Lowest energy at 6 flux quanta per cell in a hexagonal lattice with plane group p6mm

A spinless charge in the infinite plane has H = (−i∇ − A)² + V, with

V = 0.3 C₁ + 0.1 C₂ + 0.1 C₃
C₁ = cos x + cos y + cos(x − y)
C₂ = cos 2x + cos 2y + cos(2x − 2y)
C₃ = cos 3x + cos 3y + cos(3x − 3y)

The coordinates are the phases bᵢ·r of the cell's reciprocal basis, so ∇² = ∂x² + ∂x∂y + ∂y², with energies in units of ħ²b₁²/2m. Reciprocal vectors G = (h, j) have integer entries, and |G|² = h² + hj + j². Lengths are in units of 1/b₁. The field B = curl A is uniform, and B times the cell's area is 2π × 6. Bound the bottom E₀ of the spectrum.

Bounds are rounded outwards (lower ones down, upper ones up) unless marked ≈, and the factors exp(−X/2) and √(1 − exp(−X)) below are rounded up. Percentages come from the printed numbers.

The cell's area is 4π²/√0.75, so B ≈ 0.8269933, and without V the Landau levels are (2n + 1)B. Term by term V ≥ −(0.3×3 + 0.1×3 + 0.1×3) = −1.5, and subdividing the cell proves V ≥ v = −0.501. Hence E₀ ≥ B + v ≥ 0.325. By the diamagnetic inequality, E₀ is also at least its value with no field, which plane waves put above −0.100. To mix the two, let K = (−i∇ − A)² ≥ B and write H = 0.9K + (0.1K + V). The bracket is at least the bottom of −0.1∇² + V, which plane waves put above −0.290. So E₀ ≥ 0.9B − 0.290 ≥ 0.454, better than either.

Let P project on the lowest Landau level. It turns a wave exp(iG·r) into exp(−X/2) times a unitary, with X = |G|²/2B. These are the waves of V and V²:

wave | G² | sum of coefficients' sizes ≤ | X | exp(−X/2) ≤
C₁ | 1 | 3 | 0.6046 | 0.740
C₂ | 4 | 3 | 2.42 | 0.299
C₃ | 9 | 3 | 5.44 | 0.066
C₄ = cos(2x − y) + cos(x − 2y) + cos(x + y) | 3 | 3 | 1.814 | 0.404
C₅ = cos(3x − 2y) + cos(3x − y) + cos(2x − 3y) + cos(2x + y) + cos(x − 3y) + cos(x + 2y) | 7 | 6 | 4.23 | 0.121
C₆ = cos(4x − 2y) + cos(2x − 4y) + cos(2x + 2y) | 12 | 3 | 7.26 | 0.027
C₇ = cos(4x − 3y) + cos(4x − y) + cos(3x − 4y) + cos(3x + y) + cos(x − 4y) + cos(x + 3y) | 13 | 6 | 7.86 | 0.020
C₈ = cos 4x + cos 4y + cos(4x − 4y) | 16 | 3 | 9.67 | 0.008
C₉ = cos(5x − 3y) + cos(5x − 2y) + cos(3x − 5y) + cos(3x + 2y) + cos(2x − 5y) + cos(2x + 3y) | 19 | 6 | 11.5 | 0.004
C₁₀ = cos 5x + cos 5y + cos(5x − 5y) | 25 | 3 | 15.1 | 0.001
C₁₁ = cos(6x − 3y) + cos(3x − 6y) + cos(3x + 3y) | 27 | 3 | 16.3 | 0.001
C₁₂ = cos 6x + cos 6y + cos(6x − 6y) | 36 | 3 | 21.8 | 0.001

So ‖PVP‖ ≤ 0.9×0.74 + 0.3×0.299 + 0.3×0.066 = 0.7755. Each wave leaks out of the level with amplitude √(1 − exp(−X)), so the squared coupling to higher levels is at most (0.9×0.674 + 0.3×0.955 + 0.3×0.998)² ≤ 1.423. It's also at most ‖PV²P‖, and
V² = 0.165 + 0.13 C₁ + 0.085 C₂ + 0.04 C₃ + 0.15 C₄ + 0.07 C₅ + 0.01 C₆ + 0.03 C₇ + 0.035 C₈ + 0.01 C₉ + 0.01 C₁₀ + 0.01 C₁₁ + 0.005 C₁₂
makes that at most 0.165 + 0.39×0.74 + 0.255×0.299 + 0.12×0.066 + 0.45×0.404 + 0.42×0.121 + 0.03×0.027 + 0.18×0.02 + 0.105×0.008 + 0.06×0.004 + 0.03×0.001 + 0.03×0.001 + 0.015×0.001 ≤ 0.776. The two blocks of H are at least B − 0.7755 ≥ 0.0514 and 3B + v ≥ 1.9799. The 2×2 matrix with that diagonal and squared coupling 0.776 gives E₀ ≥ −0.291, which is no improvement. From above, the level's Gaussian state damps each wave by exp(−X). Centred at (2/3, 4/3)π, where C₁ ≈ −1.50, C₂ ≈ −1.50 and C₃ ≈ 3.00, it gives E₀ ≤ 0.570.

The unitaries for (1, 0) and (0, 1) commute up to exp(±2πi × 1/6), so they reduce to 6×6 clock and shift matrices, times phases exp(iθ₁) and exp(iθ₂). Now let P keep N levels. At each θ, Ritz's method gives an upper bound. Any E < (2N + 1)B + v is a lower one if no eigenvalue falls below it on subtracting [PV²P − (PVP)²]/[(2N + 1)B + v − E] (Schur). The best state's energy is stationary in θ, so a grid of half-spacing δ misses it by at most ½Σ|V(G)|(|h| + |j|)²δ² ≈ 4.80δ², an allowance that the lower bounds include.

N | (2N + 1)B + v | E₀ ≥ | E₀ ≤ | width/(B − E₀) | allowance for θ | time
1 | 1.98 | 0.515 | 0.540 | 8.4% | 0.00045 | 0.6 s
2 | 3.63 | 0.5254 | 0.5317 | 2.1% | 5.0×10⁻⁵ | 1.2 s
4 | 6.94 | 0.5276 | 0.5291 | 0.50% | 5.0×10⁻⁵ | 1.4 s
8 | 13.56 | 0.52816 | 0.52848 | 0.11% | 5.0×10⁻⁵ | 4.2 s
14 | 23.48 | 0.528188 | 0.528242 | 0.018% | 5.0×10⁻⁵ | 6.8 s

So 0.528188 ≤ E₀ ≤ 0.528242, and the lattice lowers the energy by between 0.298751 and 0.298806. The lowest level's upper bound alone finds 96% of the proved 0.298751. At other fields:

flux quanta | B | E₀ | B − E₀
0 | 0 | [−0.100, −0.099] | [0.099, 0.100]
3 | 0.4135 | [0.164, 0.165] | [0.248, 0.250]
6 | 0.8269933 | [0.528188, 0.528242] | [0.298751, 0.298806]
12 | 1.65399 | [1.289, 1.291] | [0.362, 0.365]